Diamagnetism and the Landau bound combined

(a) A particle in the plane has H = Π² + V, where Π = p − A and ħ = 2m = 1. The field curl A is B = 8r², and V = 4r⁴ − 2r². Enclose its lowest energy E₀ over all angular momenta.
(b) As in (a), with V = 4r⁴ − 3r².
(c) As in (a), with V = 4r⁴ − 4r².

Bounds are rounded outwards (lower ones down, upper ones up). Gaps and percentages come from the rounded numbers as printed.

(a) As [Π₁, Π₂] = iB, Π² − B is a square. By the diamagnetic inequality also Π² ≥ div W − W² for any radial field W, with div W = W′ + W/r. Mixing them in shares θ and 1 − θ gives H ≥ U = V + θB + (1 − θ)(div W − W²).

θ = 1 has U = 4r⁴ + 6r², and so E₀ ≥ 0.

θ = 0 with W = 7r²/4 + 1/2 has
  U = 4r⁴ − 2r² + (−49r⁴/16 − 7r²/4 + 21r/4 − 1/4 + 1/(2r)) = 15r⁴/16 − 15r²/4 + 21r/4 − 1/4 + 1/(2r)
  r(U − 12/5) = 15r⁵/16 − 15r³/4 + 21r²/4 − 53r/20 + 1/2 = (r − 2/3)²[(r − 2/3)²(15r/16 + 5/2) + 79r/240 + 1/72] + 7r³/80 + 43r²/360 ≥ 0
so E₀ ≥ 12/5 = 2.4.

θ = 1/3 with W = 3r²/4 + 9r/4 has
  U = 4r⁴ − 2r² + (1/3)·8r² + (2/3)(−9r⁴/16 − 27r³/8 − 81r²/16 + 9r/4 + 9/2) = 29r⁴/8 − 9r³/4 − 65r²/24 + 3r/2 + 3
  U − 11/4 = 29r⁴/8 − 9r³/4 − 65r²/24 + 3r/2 + 1/4 = r(r − 4/5)²(29r/8 + 71/20) + (391/600)(r − 3/5)² + r/100 + 77/5000 ≥ 0
so E₀ ≥ 11/4 = 2.75.

Upper bound. Take A azimuthal, of size 2r³. Radial states see the potential 4r⁶ + 4r⁴ − 2r². Take ψ = (1 + 2r²)φ with φ = e^(−5r²/2), so that ψ′/φ = −10r³ − r. Averaging over the normalized φ², ⟨rⁿ⁺²⟩/⟨rⁿ⟩ = (n + 2)/10, so ⟨r²⟩ = 1/5, ⟨r⁴⟩ = 2/25, ⟨r⁶⟩ = 6/125, ⟨r⁸⟩ = 24/625 and ⟨r¹⁰⟩ = 24/625. Then
  norm = ⟨4r⁴ + 4r² + 1⟩ = 8/25 + 4/5 + 1 = 53/25
  kinetic = ⟨100r⁶ + 20r⁴ + r²⟩ = 24/5 + 8/5 + 1/5 = 33/5
  potential = ⟨16r¹⁰ + 32r⁸ + 12r⁶ − 4r⁴ − 2r²⟩ = 384/625 + 768/625 + 72/125 − 8/25 − 2/5 = 1062/625
and E₀ ≤ (33/5 + 1062/625)/(53/25) = 5187/1325 < 3.915.

So 2.750 ≤ E₀ ≤ 3.915, a gap of 31% of ⟨Π²⟩ (3.74). Numerically (uncertified) E₀ ≈ 3.8872. On the same scale the lower bounds 0.000, 2.400 and 2.750 miss it by 104%, 40% and 30%, and the upper by 0.74%.

(b) θ = 1 has U = 4r⁴ + 5r², and so E₀ ≥ 0.

θ = 0 with W = 5r²/3 + 1/3 has
  U = 4r⁴ − 3r² + (−25r⁴/9 − 10r²/9 + 5r − 1/9 + 1/(3r)) = 11r⁴/9 − 37r²/9 + 5r − 1/9 + 1/(3r)
  r(U − 2) = 11r⁵/9 − 37r³/9 + 5r² − 19r/9 + 1/3 = (r − 1/2)²[(r − 2/3)²(11r/9 + 77/27) + 7r/108 + 16/243] + r²/6 + r/48 ≥ 0
so E₀ ≥ 2.

θ = 1/2 with W = r² + 5r/2 has
  U = 4r⁴ − 3r² + (1/2)·8r² + (1/2)(−r⁴ − 5r³ − 25r²/4 + 3r + 5) = 7r⁴/2 − 5r³/2 − 17r²/8 + 3r/2 + 5/2
  U − 1271/512 = 7r⁴/2 − 5r³/2 − 17r²/8 + 3r/2 + 9/512 = (r − 3/4)²(7r²/2 + 11r/4 + 1/32) ≥ 0
so E₀ ≥ 1271/512 > 2.48.

Upper bound. Take A azimuthal, of size 2r³. Radial states see the potential 4r⁶ + 4r⁴ − 3r². Take ψ = (1 + 2r²)φ with φ = e^(−5r²/2), so that ψ′/φ = −10r³ − r. Averaging over the normalized φ², ⟨rⁿ⁺²⟩/⟨rⁿ⟩ = (n + 2)/10, so ⟨r²⟩ = 1/5, ⟨r⁴⟩ = 2/25, ⟨r⁶⟩ = 6/125, ⟨r⁸⟩ = 24/625 and ⟨r¹⁰⟩ = 24/625. Then
  norm = ⟨4r⁴ + 4r² + 1⟩ = 8/25 + 4/5 + 1 = 53/25
  kinetic = ⟨100r⁶ + 20r⁴ + r²⟩ = 24/5 + 8/5 + 1/5 = 33/5
  potential = ⟨16r¹⁰ + 32r⁸ + 8r⁶ − 8r⁴ − 3r²⟩ = 384/625 + 768/625 + 48/125 − 16/25 − 3/5 = 617/625
and E₀ ≤ (33/5 + 617/625)/(53/25) = 4742/1325 < 3.58.

So 2.48 ≤ E₀ ≤ 3.58, a gap of 30% of ⟨Π²⟩ (3.72). Numerically (uncertified) E₀ ≈ 3.538. On the same scale the lower bounds 0.00, 2.00 and 2.48 miss it by 95%, 41% and 28%, and the upper by 1.1%.

(c) θ = 1 has U = 4r⁴ + 4r², and so E₀ ≥ 0.

θ = 0 with W = 5r²/3 + 1/6 has
  U = 4r⁴ − 4r² + (−25r⁴/9 − 5r²/9 + 5r − 1/36 + 1/(6r)) = 11r⁴/9 − 41r²/9 + 5r − 1/36 + 1/(6r)
  r(U − 3/2) = 11r⁵/9 − 41r³/9 + 5r² − 55r/36 + 1/6 = (r − 1)²[(r − 1/4)²(11r/9 + 8/3) + 7r²/18 + r/16] + 11r³/36 ≥ 0
so E₀ ≥ 3/2 = 1.5.

θ = 1/2 with W = 2r²/3 + 7r/3 has
  U = 4r⁴ − 4r² + (1/2)·8r² + (1/2)(−4r⁴/9 − 28r³/9 − 49r²/9 + 2r + 14/3) = 34r⁴/9 − 14r³/9 − 49r²/18 + r + 7/3
  U − 2 = 34r⁴/9 − 14r³/9 − 49r²/18 + r + 1/3 = (r − 7/10)²(34r²/9 + 56r/15 + 49/75) + 32r/375 + 33/2500 ≥ 0
so E₀ ≥ 2.

Upper bound. Take A azimuthal, of size 2r³. Radial states see the potential 4r⁶ + 4r⁴ − 4r². Take ψ = (1 + 2r²)φ with φ = e^(−5r²/2), so that ψ′/φ = −10r³ − r. Averaging over the normalized φ², ⟨rⁿ⁺²⟩/⟨rⁿ⟩ = (n + 2)/10, so ⟨r²⟩ = 1/5, ⟨r⁴⟩ = 2/25, ⟨r⁶⟩ = 6/125, ⟨r⁸⟩ = 24/625 and ⟨r¹⁰⟩ = 24/625. Then
  norm = ⟨4r⁴ + 4r² + 1⟩ = 8/25 + 4/5 + 1 = 53/25
  kinetic = ⟨100r⁶ + 20r⁴ + r²⟩ = 24/5 + 8/5 + 1/5 = 33/5
  potential = ⟨16r¹⁰ + 32r⁸ + 4r⁶ − 12r⁴ − 4r²⟩ = 384/625 + 768/625 + 24/125 − 24/25 − 4/5 = 172/625
and E₀ ≤ (33/5 + 172/625)/(53/25) = 4297/1325 < 3.244.

So 2.000 ≤ E₀ ≤ 3.244, a gap of 34% of ⟨Π²⟩ (3.70). Numerically (uncertified) E₀ ≈ 3.1758. On the same scale the lower bounds 0.000, 1.500 and 2.000 miss it by 86%, 45% and 32%, and the upper by 1.8%.